Ground-state phase diagram of the lattice gas on the Shastry–Sutherland lattice

The infinite Shastry–Sutherland lattice has sites (1,−2), (−2,−1), (2,1), (−1,2), repeated with periods (6,0) and (0,6), with metric R² = x² + y². Each site has an occupation n = 0 or 1, and H = Σ V nᵢnⱼ + Σ W nᵢnⱼnₖ − Σ μ nᵢ, counting each pair once, with couplings labelled by symmetry class. W acts on every image of the right triangle (1,−2), (2,1), (−1,2) (2 per site).

class | R² | example | pairs per site
1 | 8 | (4,−1) to (2,1) | 1/2
2 | 10 | (2,1) to (−1,2) | 2

Bound the ground-state energy per site, E₀, for all real V₁, V₂, W and μ.

With spatial averages θ = ⟨n⟩, P = ⟨nᵢnⱼ⟩ and T = ⟨nᵢnⱼnₖ⟩, the energy per site is E = −μθ + (1/2)V₁P₁ + 2V₂P₂ + 2WT. An inequality that holds in every state of a small cluster can be averaged over all the cluster's symmetry images. That makes it a linear constraint on these moments in any configuration, periodic or not. Below, a, b, c, … are the values on a cluster's sites, in order, and brackets give the classes of their pairs.

On the pair a (4,−1), b (2,1) [in class 1], L₁ = ⟨b(1−a)⟩ = θ − P₁ ≥ 0.
On (2,1), (−1,2) [in class 2], L₂ = ⟨(1−a)(1−b)⟩ = 1 − 2θ + P₂ ≥ 0.
On the sites of L₁, L₃ = ⟨(1−a)(1−b)⟩ = 1 − 2θ + P₁ ≥ 0.
On the right triangle a (1,−2), b (2,1), c (−1,2) [ab in class 2; abc in T], L₄ = ⟨ab(1−c)⟩ = P₂ − T ≥ 0.
On (1,−2), (2,1), (−1,2) [ab, bc in class 2; abc in T], L₅ = ⟨b(1−a)(1−c)⟩ = θ − 2P₂ + T ≥ 0.
On (2,1), (−1,2), (1,4) [bc in class 1; ab, ac in 2], the integer N = b+c−a has ⟨N⟩ = θ and ⟨N²⟩ = 3θ + 2P₁ − 4P₂, so N(N−1) ≥ 0 gives L₆ = θ + P₁ − 2P₂ ≥ 0.
On the sites of L₆, (a+b+c−1)(a+b+c−2) ≥ 0 gives L₇ = 1 − 3θ + P₁ + 2P₂ ≥ 0.
On the square a (1,−2), b (−2,−1), c (2,1), d (−1,2), add these lines, whose means follow the arrows:
  −(a + b + c + d) → −4θ
  abc + abd + acd + bcd → 4T
Over 2⁴ states the least sum is −2, so L₈ = 1 − 2θ + 2T ≥ 0.
On a (1,−2), b (4,−1), c (2,1), d (−1,2), e (5,2), f (1,4), add:
  −(a + d + e + f) − 2(b + c) → −8θ
  bc + df → 2P₁
  ab + ac + be + cd + ce + cf → 6P₂
  −(acd + cef) → −2T
Over 2⁶ states the least sum is −3, so L₉ = 3 − 8θ + 2P₁ + 6P₂ − 2T ≥ 0.

These, with the obvious P₁ ≥ 0 and T ≥ 0, enclose a polytope with 11 vertices. As E is linear, its least value at a vertex bounds E₀ from below.

vertex | k with Lₖ = 0 | θ | P₁ | P₂ | T | E
I | 1, 2, 3, 4, 5, 6 | 1 | 1 | 1 | 1 | (V₁ + 4V₂ + 4W − 2μ)/2
II | 2, 3, 5, 8 | 3/4 | 1/2 | 1/2 | 1/4 | (V₁ + 4V₂ + 2W − 3μ)/4
III | 1, 2, 4, 7, 8, 9 | 1/2 | 1/2 | 0 | 0 | (V₁ − 2μ)/4
IV | 3, 5, 6, 7, 8 | 1/2 | 0 | 1/4 | 0 | (V₂ − μ)/2
V | 1, 4, 5, 6 | 0 | 0 | 0 | 0 | 0
VI | 1, 2, 5, 8 | 3/4 | 3/4 | 1/2 | 1/4 | (3V₁ + 8V₂ + 4W − 6μ)/8
VII | 2, 3, 4, 9 | 3/4 | 1/2 | 1/2 | 1/2 | (V₁ + 4V₂ + 4W − 3μ)/4
VIII | 1, 5, 8 | 1/2 | 1/2 | 1/4 | 0 | (V₁ + 2V₂ − 2μ)/4
IX | 3, 4, 6, 7, 9 | 1/2 | 0 | 1/4 | 1/4 | (V₂ + W − μ)/2
X | 2, 3, 7, 8, 9 | 2/3 | 1/3 | 1/3 | 1/6 | (V₁ + 4V₂ + 2W − 4μ)/6
XI | 4, 7 | 1/3 | 0 | 0 | 0 | −μ/3

Periodic structures realize these:
I: the full lattice.
II: vacancies only where x − y ≡ 1 mod 3 (4-site cell).
III: particles only where x ≡ 1 mod 2 (4-site cell).
IV: particles only where y ≡ 1 mod 3 (4-site cell).
V: the empty lattice.
VI: vacancies only where x + y ≡ 3 mod 12 (8-site cell).
VII: vacancies only where x + y ≡ 1, 11 mod 12 (8-site cell).
VIII: particles only where x − y ≡ 1 mod 4 (8-site cell).
IX: particles only where 3x − y ≡ 1, 11 mod 12 (8-site cell).
X: vacancies only where y ≡ 1, 5 mod 9 (12-site cell).
XI: particles only where y ≡ 1, 5 mod 9 (12-site cell).

As all 11 are realized, the bound is always exact. A realized vertex is a ground state wherever no adjacent vertex (in brackets) is lower, for example:
IX: V₁ + 3V₂ + 3W ≥ μ (I), V₁ ≥ 2V₂ + 2W (III), W ≤ 0 (IV), μ ≥ V₂ + W (V), V₁ + 2V₂ + 2W ≥ μ (VII), V₁ + V₂ ≥ W + μ (X), μ ≥ 3V₂ + 3W (XI).
X: V₁ + 4V₂ + 2W ≥ μ (II), V₁ + 2μ ≥ 8V₂ + 4W (III), μ ≥ V₁ + V₂ + 2W (IV), V₁ + 4V₂ + 8W ≥ μ (VII), W + μ ≥ V₁ + V₂ (IX).
XI: 3V₁ ≥ 2μ (III), 3V₂ ≥ μ (IV), μ ≥ 0 (V), 3V₂ + 3W ≥ μ (IX).

The last table starts from the box in which each moment has its own range, and admits the Lₖ by cluster size. It counts the region's vertices and those that a structure realizes. The searches whose results were kept took 0.07 s, with candidate clusters and inequalities already listed.

inequalities | vertices | realized | relative volume
none | 16 | 2 | 134
up to 2 sites | 12 | 3 | 27.8
up to 3 sites | 9 | 6 | 1.08
up to 4 sites | 11 | 10 | 1.01
up to 6 sites | 11 | 11 | 1.00